Bound states of a tree with two attractive vertices and one lead

The wires are AC of length 1; AB, BD, BE, DF of length 2. A half-infinite lead starts at D. A continuous ψ has the energy ∫ψ′² + Σαψ(vertex)², with α = −1 at C; α = −1/2 at D; α = 0 at B and E; α = 1 at A and F. Count the levels λ = −κ² below the continuum, and bound them.

Bounds on λ and κ are rounded outwards (lower ones down, upper ones up), and for the supersolution κ coth κℓ is rounded down and κ/sinh κℓ up. Percentages and factors come from the printed bounds, and are rounded up.

For given vertex values, named after the vertices, the least energy is approached with ψ linear on the wires and nearly constant on the leads:

5A²/2 + 3B²/2 + D²/2 + E²/2 + 3F²/2 − AB − 2AC − BD − BE − DF
= (1/2)(E − B)² + (3/2)(F − D/3)² + (1/3)(D − 3B/2)² + (1/4)(B − 2A)² + (3/2)(A − 2C/3)² − (2/3)C².

With one negative square, there is exactly one negative level.

Cutting every wire at its midpoint lowers all levels, and forcing ψ = 0 at a vertex's neighbours raises the lowest. Either way, each attractive vertex is left at the centre of a star, whose κ solves one equation.

vertex | cut star | pinned star
C | κ[tanh(κ/2)] = 1, κ ≤ 1.544 | unbound: Σ1/ℓ = 1 ≥ 1
D | κ[1 + 2 tanh(κ)] = 1/2, κ ≤ 0.312 | unbound: Σ1/ℓ = 1 ≥ 1/2

So λ₁ ≥ −2.39. No pinned star binds, though the network does.

For given vertex values, the least energy plus κ²∫ψ² is a quadratic form. Its matrix Q has the diagonal α + κ×(leads) + Σκ coth κℓ and the off-diagonals −κ/sinh κℓ. At κ = 0.89, (κ coth κℓ, κ/sinh κℓ) is (1.251, 0.880) for ℓ = 1; (0.942, 0.309) for ℓ = 2. Rounded down and applied to (14, 2, 50, 1, 1, 1), Q gives

A: 3.193×14 − 0.309×2 − 0.880×50 = 0.084
B: 2.826×2 − 0.309×(14 + 1 + 1) = 0.708
C: 0.251×50 − 0.880×14 = 0.23
D: 2.274×1 − 0.309×(2 + 1) = 1.347
E: 0.942×1 − 0.309×2 = 0.324
F: 1.942×1 − 0.309×1 = 1.633

Such a positive vector with no negative row (a supersolution) makes Q positive semidefinite, so λ₁ ≥ −0.7921. In general Q has one negative pivot for each level below −κ². Take the pivots from A to F.

At κ = 0.883 they are 3.18, 2.78, 0.00086, 2.11, 0.784, 1.89, and at 0.882 the negative one is E's −2.3, so −0.7797 ≤ λ₁ ≤ −0.7779.

Against that upper bound, κ² of the deepest cut star overstates the binding energy by at most a factor of 3.1, and the supersolution, with κ set just above the numerical ground state's, overstates it by at most 1.9%.

With R the inverse of the zero-energy form's matrix, changing one α by −1/Rᵥᵥ makes that form singular, and a level passes through zero.

vertex | α | Rᵥᵥ | the count becomes
A | 1 | 0 | 1 for every α
B | 0 | 4 | 2 for α < −1/4
C | −1 | −3/2 | 0 for α ≥ −1/3
D | −1/2 | 12 | 2 for α < −7/12 ≈ −0.583
E | 0 | 6 | 2 for α < −1/6 ≈ −0.167
F | 1 | 2 | 2 for α < 1/2